Confining the equilibrium size of ¹A₁ in two electrons on charges 3/4, 1/2 and 3/4 (isosceles triangle with apex angle 90°)

Two electrons move in the continuum around fixed point charges: X(1) and X(3) are each a distance R from X(2), at an angle of 90°. In atomic units Ĥ = h₁ + h₂ + 1/r₁₂ + C/R, with h = −∇²/2 − (3/4)/r_X(1) − (1/2)/r_X(2) − (3/4)/r_X(3). Here C/R is the centres' exact repulsion, so C is 2·(3/8)/1 + (9/16)/1.414 ≈ 1.148. The point group is C2v, with X(1) at (0, 0.71, −0.18)R, X(2) at (0, 0, 0.53)R and X(3) at (0, −0.71, −0.18)R. E(R) is the lowest level in ¹A₁ (totally symmetric). Where is its minimum, with the shape held fixed?

Bounds are rounded outwards (lower ones down, upper ones up), C is rounded down in the bound for small R, and each chord's constant term comes from its rounded slope. Gaps and percentages come from the printed numbers, and the gaps are rounded up.

At each size, h is replaced by certified lower bounds on its levels, and 1/r₁₂ by the smaller (Q r₁₂ Q)⁻¹ on a set Q of orbital pairs. That is Bazley's lower bound on E, and it also gives a ρ below the next level. A normalized ψ of K correlated Gaussians gives the upper bound λ, with residual r = (Ĥ − λ)ψ. For a shift c that makes Ĥ + c positive, (Ĥ − E)(Ĥ − ρ)/(Ĥ + c) ≥ 0. This weighted form of Temple's inequality puts E within the gap μ(ρ + c)/(ρ − λ) of λ, for a certified μ ≥ ⟨r|(Ĥ + c)⁻¹|r⟩, rounded up far enough to cover the rounding of λ. An uncertified scan with a small basis locates the well and guides the choice of sizes. At R = 1.51, where ρ = −0.442 and c = 2.33:

K | λ | weighted gap
8 | −0.7744 | 0.00708·1.888/0.3324 ≤ 0.0403
16 | −0.77679 | 0.00138·1.888/0.33479 ≤ 0.00779
32 | −0.77724 | 0.000233·1.888/0.33524 ≤ 0.00132
64 | −0.777324 | 2.41×10⁻⁵·1.888/0.335324 ≤ 0.000136
128 | −0.7773319 | 2.42×10⁻⁶·1.888/0.3353319 ≤ 0.0000137
256 | −0.77733267 | 2.76×10⁻⁷·1.888/0.33533267 ≤ 0.00000156

The well's lowest upper bound is U = −0.77733267, at R = 1.51. Other sizes, each with its own c, can do with fewer Gaussians where they lie well above that:

R | Bazley | ρ | K | λ | weighted gap | best lower bound L | seconds
0.9 | −0.6861 | −0.218 | 16 | −0.66067 | 0.00114·2.847/0.44267 ≤ 0.00734 | −0.66801 | 5.5
1.32 | −0.7892 | −0.409 | 64 | −0.771171 | 2.05×10⁻⁵·2.302/0.362171 ≤ 0.000131 | −0.771302 | 9.1
1.455 | −0.7930 | −0.435 | 128 | −0.7769129 | 2.53×10⁻⁶·1.927/0.3419129 ≤ 0.0000143 | −0.7769272 | 21
1.493 | −0.7929 | −0.440 | 256 | −0.77730048 | 3.74×10⁻⁷·1.902/0.33730048 ≤ 0.00000211 | −0.77730259 | 57
1.503 | −0.7928 | −0.442 | 256 | −0.77732940 | 3.72×10⁻⁷·1.885/0.33532940 ≤ 0.00000210 | −0.77733150 | 54
1.51 | −0.7925 | −0.442 | 256 | −0.77733267 | 2.76×10⁻⁷·1.888/0.33533267 ≤ 0.00000156 | −0.77733423 | 51
1.513 | −0.7926 | −0.443 | 256 | −0.77732985 | 3.38×10⁻⁷·1.889/0.33432985 ≤ 0.00000191 | −0.77733176 | 58
1.522 | −0.7925 | −0.443 | 256 | −0.77730663 | 4.25×10⁻⁷·1.873/0.33430663 ≤ 0.00000239 | −0.77730902 | 62
1.56 | −0.7916 | −0.449 | 128 | −0.7769762 | 2.81×10⁻⁶·1.846/0.3279762 ≤ 0.0000159 | −0.7769921 | 16
1.7 | −0.7868 | −0.461 | 64 | −0.773104 | 2.59×10⁻⁵·1.754/0.312104 ≤ 0.000146 | −0.773250 | 8.0
2.3 | −0.7432 | −0.477 | 32 | −0.73491 | 0.000268·1.474/0.25791 ≤ 0.00154 | −0.73645 | 5.7
4.5 | −0.6247 | −0.483 | 8 | −0.6211 | 0.00462·1.292/0.1381 ≤ 0.0433 | −0.6247 | 4.5
9.5 | −0.5853 | −0.452 | 8 | −0.58433 | 0.000432·1.418/0.13233 ≤ 0.00463 | −0.5853 | 5.1
20 | −0.5757 | −0.428 | 8 | −0.57265 | 0.000372·1.505/0.14465 ≤ 0.00388 | −0.5757 | 12

Scaling lengths by R turns R²Ĥ into a kinetic energy plus R times a fixed potential, so R²E is concave and lies above its chords. Between sizes a and b, R²(E − U) is therefore at least its own chord less |U|(R − a)(b − R). Give each size with L > U the reach w = R√((L − U)/|U|), rounded down. By Cauchy–Schwarz, E stays above U between two sizes whose reaches add up to more than the step between them:

R | L − U | w | w + next w, against the step
0.9 | 0.10932267 | 0.337 | 0.453 > 0.42
1.32 | 0.00603067 | 0.116 | 0.1492 > 0.135
1.455 | 0.00040547 | 0.0332 | 0.04248 > 0.038
1.493 | 0.00003008 | 0.00928 | 0.01112 > 0.01
1.503 | 0.00000117 | 0.00184 | —
1.51 | −0.00000156 | no reach | —
1.513 | 0.00000091 | 0.00163 | 0.01002 > 0.009
1.522 | 0.00002365 | 0.00839 | 0.04099 > 0.038
1.56 | 0.00034057 | 0.0326 | 0.1556 > 0.14
1.7 | 0.00408267 | 0.123 | 0.65 > 0.6
2.3 | 0.04088267 | 0.527 | 2.517 > 2.2
4.5 | 0.15263267 | 1.99 | 6.71 > 5
9.5 | 0.19203267 | 4.72 | 14.82 > 10.5
20 | 0.20163267 | 10.1 | —

For small R, uniting the centres and dropping the electrons' repulsion (1s², charge 2) gives E ≥ −4 + 1.1477/R, which is at least −0.05 up to R = 0.29. Its reach there is 0.28, and 0.617 > 0.61 joins it to R = 0.9. For large R, the lowest level of h is above −0.3330 at R = 20 and never falls on stretching (Lieb and Simon), so from there on E ≥ −0.6660 > U. Over all R, then, E is lowest between R = 1.503 and 1.513 (±0.33%). The chords there, rounded down to R²E ≥ 1.76551368 − 2.34298905R and 1.77307513 − 2.34799663R, keep E above −0.7773372 and −0.7773343, so that minimum is in [−0.7773372, −0.77733267]. The minimum is between 0.21483267 and 0.2148372 below separated centres with one 1s electron on a charge 3/4 and one 1s electron on another charge 3/4 (−9/32 − 9/32 = −0.5625), a depth known to ±0.0011%. Other ways of breaking up, or of changing shape, may lie lower. Bazley's bounds alone first exceed U at R = 0.9 and 2.3, going outwards.